Three neutrons in the 0f7/2 shell with an attraction in J = 6 pairs alone: bounds on the ground state

Three neutrons occupy one j = 7/2 orbit, a finite basis of 8 states. In MeV,
H = −n₆,
where n_J counts the pairs of angular momentum J = 0, 2, …, 6. The lowest level thus has as many J = 6 pairs as its quantum numbers permit. Bound E, the lowest of the six levels with any total spin I.

Bounds are rounded outwards (lower ones down, upper ones up). Gaps and percentages come from the printed numbers.

⟨H⟩ depends only on the mean n_J ≥ 0, so minimizing it under any conditions that every state obeys bounds E from below. There are 3·2/2 = 3 pairs, so E ≥ 3·(−1) = −3. That minimum has n₆ = 3.

The square of the rank-k multipole operator (k = 1, …, 7) can't be negative. Recoupled into pairs, it is G_k = 3 + 2 Σ R_k(J) n_J ≥ 0, with R_k(J) = −8{7/2 7/2 J; 7/2 7/2 k} (a 6j symbol). With v particles unpaired (the seniority), the quasi-spin Casimir gives n₀ = (3 − v)(7 − v)/16. The levels divide into 1 with v = 1 and 5 with v = 3, so n₀ ≤ 3/4.

Of these 8 inequalities the minimum violates one. Each step imposes the violated one that raises the bound most. Bounds come from the unrounded minima.
1. G₃ = 3 − (462 n₀ + 22 n₂ − 202 n₄ + 238 n₆)/231 is −1/11 there. Imposing G₃ ≥ 0 gives E ≥ −2.96, at n₄ ≈ 0.04773 and n₆ ≈ 2.952.
Now all 8 hold. The linear program's multipliers give a certificate, in which no term after the first is negative in this sector. Using Σ n_J = 3,
H = −1299/440 + (83/55) n₀ + (28/55) n₂ + (21/40) G₃ ≥ −1299/440.
Leaving out one group at a time, the linear program falls to −3.00 without the odd-rank G_k, and can spare seniority or the even-rank G_k.

Trial states in this sector bound E from above. The one of seniority 1, with n_J ≈ 0.75, 0.42, 0.75, 1.08, gives E ≤ −1.08. The best vector in 6 determinants (10 ms), with n_J ≈ 0, 0, 0.68, 2.32, gives E ≤ −2.318. The best vector's excess of 0.642 MeV over −2.96 comes from the certificate's terms (multiplier times value in the unrounded state), led by (21/40)·1.21 for G₃ (99%). The other 1% is rounding.

For O of the form a†a†a† (T1) or a†a†a (T2), the three-body terms of O†O + OO† ≥ 0 cancel, which leaves 16 matrix conditions on the n_J, of size ≤ 4. Step 1 violates five, above all T2 at rank 1/2. That one implies −12 n₀ + 7 n₂ + 42 n₄ − 10 n₆ ≥ 0, where step 1 has −28, and this cut alone gives −2.43. With all 16, a minimum (uncertified) has n_J ≈ 0.00, 0.00, 0.63, 2.37.
conditions | E ≥ | gap | time
sum rules | −3.00 | 74% | <1 ms
linear program | −2.96 | 69% | 2 ms
+ T1 | −2.53 | 23% | 20 ms
+ T2 | −2.371 | 5.7% | 30 ms
Gaps to the upper bound are shares of the 0.925 MeV of binding below −1.393, the mean energy of all states. So −2.371 ≤ E ≤ −2.318 MeV, with the lower bound from the T2 row, whose own certificate isn't printed.

Adding ⟨H⟩ ≤ −2.31 and extremizing each n_J encloses its mean in the true lowest state.
J | linear program | + T1, T2
0 | 0.00 to 0.43 | 0.00 to 0.06
2 | 0.00 to 0.69 | 0.00 to 0.10
4 | 0.00 to 0.69 | 0.59 to 0.69
6 | 2.31 to 2.96 | 2.31 to 2.38
An average state has n₆ = 39/28, so the lowest one has at least 1.6 times as many J = 6 pairs.